Error bounds on the spatial extent of OHCHCHBH₂

C₂H₅BO is the planar all-trans zigzag OH–CH–CH–BH₂, numbered 1 to 4 in that order. Its chain bonds lie in the yz plane at ±30° to +y, with the even atoms towards +z, and all its angles are 120°, with the zigzag continued by the H on O1. It has O1–C2 = 1.33, C2–C3 = 1.36, C3–B4 = 1.52, O–H = 0.97, C–H = 1.09 and B–H = 1.19 Å. Ĥ is the Coulomb Hamiltonian of 4 π electrons (26 more are frozen) in 4 orbitals: π₁² π₂² of Hartree–Fock (RHF) in cc-pVDZ, and the 2 virtual π combinations closest to the STO-3G space. Its rounded integrals define a finite-basis problem, not the continuum one. Energies are in mEh, with totals counted from E(RHF) = −178.169 Eh. The Fock levels are π₁ −596 (78% on O1), π₂ −349 (53% on C3), π₃ 182 (53% on B4) and π₄ 379 (40% on C3). Percentages are uncertified weights of orbitals on atoms and, below, of vectors in excitations i → a of the RHF determinant (only the largest are listed).

ψ is the lowest of 20 ¹A′ states (in Cs), and A is the spatial extent, Σr² over the 4 active electrons, about the centre of nuclear charge (in a₀²). Operators are projected on these states. Atomic orbitals are the valence STO-3G functions, projected on the active orbitals and Löwdin-orthogonalized. Enclose ⟨A⟩ in ψ from the means E, a and standard deviations σ, Δ of Ĥ, A in trial states φ: the normalized Møller–Plesset wavefunctions through a given order. A sharp floor under the second level may be used. Bounds are rounded outwards. Widths are taken from the printed bounds; other table entries, intermediate steps and diagnostics use unrounded values.

As an exception, ratios quoted in the text come from the printed numbers. Bounds on sin θ and the margin after ± are rounded up, and the worst-case cos θ down.

The one-electron matrix of A has the rounded eigenvalues 4.16, 5.42, 12.48, 18.02. Filling the unrounded ones from either end with 2 pairs gives A₋ = 19.1 ≤ A ≤ A₊ = 61.1. Shell by shell, RHF gives 2×10.876 (π₁) + 2×7.609 (π₂) ≈ 36.97. The determinant's Δ² = 2×2.47² (π₂ → π₄) + 2×2.37² (π₂ → π₃) + 2×1.93² (π₁ → π₃) + 2×0.604² (π₁ → π₄) ≈ 5.62², and its σ² = 134² is 33% π₂² → π₄², 27% π₂² → π₃² and 13% π₂² → π₃ π₄. The second ¹A′ level (91% π₂ → π₃), rounded down, is β = 288. A verified Cholesky factorization of Ĥ − β plus a rank-one term proves that only ψ lies below it (this step needs the whole matrix, and is not timed below).

Write ψ = φ cos θ + χ sin θ, with χ ⊥ φ. Any admixture of levels above β adds to the spread of φ's energy, so (Temple, Eckart) tan θ ≤ σ/(β − E), which for order 1 is 49.96/(288 + 18.1): at worst, sin θ = 0.1611 and cos θ = 0.9869. If B ⪰ 0 has mean b in φ, Cauchy–Schwarz gives ⟨B⟩ ≥ ⟨ψ|B|φ⟩²/b ≥ (b cos θ − Δ sin θ)²/b for a positive bracket (Weinhold). Here a = 36.95 and Δ = 5.452. For B = A − 19.1 the bracket is 17.85×0.9869 − 5.452×0.1611 = 16.74, so ⟨A⟩ ≥ 19.1 + 16.74²/17.85 ≈ 34. For B = 61.1 − A the bracket is 24.15×0.9869 − 5.452×0.1611 = 22.96, so ⟨A⟩ ≤ 61.1 − 22.96²/24.15 ≈ 39.3. Without Δ, the bound a ± (A₊ − A₋) sin θ = 36.95 ± 6.77 is 3.0 times as wide.

The same steps for each trial state, with the milliseconds taken to find it, give:
φ | dimension | ms | E | σ | a | Δ | sin θ ≤ | lower | upper
RHF | 1 | <0.1 | 0.0 | 134 | 36.97 | 5.62 | 0.423 | 29.7 | 45.4
order 1 | 15 | <0.1 | −18.1 | 50.0 | 36.95 | 5.45 | 0.162 | 34.8 | 39.3
order 2 | 20 | 0.1 | −20.9 | 20.6 | 36.91 | 5.42 | 0.0667 | 36.1 | 37.8
order 3 | 20 | 0.2 | −21.4 | 8.94 | 36.86 | 5.38 | 0.0289 | 36.53 | 37.20
order 4 | 20 | 0.2 | −21.6 | 4.00 | 36.83 | 5.35 | 0.0130 | 36.68 | 36.98
order 6 | 20 | 0.3 | −21.6 | 0.838 | 36.799 | 5.32 | 0.00271 | 36.769 | 36.828
order 8 | 20 | 0.4 | −21.6 | 0.170 | 36.791 | 5.31 | 0.000549 | 36.785 | 36.798

The RHF value, 36.9701, is first excluded by order 6, and order 8 proves that correlation in this space lowers ⟨A⟩ by 0.172 to 0.186 a₀². The width at order 8 is 7.2% of 0.180, the distance from RHF's 36.970 to the uncertified true 36.790.

Diagonalization (uncertified) gives E₀ = −21.59 and ⟨A⟩ = 36.7898, and locates the slack. For some of the trial states, the table compares the bound on sin θ that an exact E₀ would allow with the true value, and then shows what the error χ is made of and how much it changes ⟨A⟩:
φ | E − E₀ | Eckart's √((E − E₀)/(β − E₀)) | true sin θ | χ | unsigned cosine of χ and (A − a)φ | linear term, sin 2θ ⟨χ, Aφ⟩ | ⟨A⟩ − a
order 1 | 3.5 | 0.11 | 0.074 | 82% doubles | 0.20 | −0.16 | −0.17
order 2 | 0.68 | 0.047 | 0.036 | 63% doubles | 0.30 | −0.12 | −0.12
order 3 | 0.14 | 0.022 | 0.018 | 51% doubles | 0.37 | −0.071 | −0.071
order 4 | 0.032 | 0.011 | 0.0088 | 54% singles | 0.41 | −0.038 | −0.038
order 6 | 0.0015 | 0.0022 | 0.0019 | 59% singles | 0.43 | −0.0089 | −0.0089

At order 2, the bound on sin θ is 1.9 times the truth: it allows for an error only 310 above E₀, while the root-mean-square excitation is 571.

With order 8's sin θ ≤ 0.000549, other observables are bounded too:
observable | range | RHF | a | Δ | lower | upper
O1–C2 π bond order, ½(u†v + v†u) summed over spin, for their atomic p_x orbitals u and v | [−1, 1] | 0.4028 | 0.3878 | 0.468 | 0.3873 | 0.3884
dipole moment μ_z, Σqz over all charges q, about the centre of nuclear charge (in D) | [−8.8, 4.9] | 1.4165 | 1.3007 | 2.24 | 1.2981 | 1.3032

Varying C3–B4, with new orbitals, order 8 gives:
C3–B4 | β − E | σ | sin θ ≤ | range | a | Δ | lower | upper
1.30 Å | 306 | 0.199 | 0.000649 | [18.7, 55.8] | 36.073 | 5.47 | 36.066 | 36.081
1.52 Å | 310 | 0.170 | 0.000549 | [19.1, 61.1] | 36.791 | 5.31 | 36.785 | 36.798
1.70 Å | 312 | 0.124 | 0.000398 | [19.3, 65.8] | 37.3261 | 5.03 | 37.3221 | 37.3302
1.80 Å | 315 | 0.101 | 0.000320 | [19.4, 68.5] | 37.6423 | 4.84 | 37.6391 | 37.6454

So ⟨A⟩ rises at each step from 1.30 Å to 1.80 Å.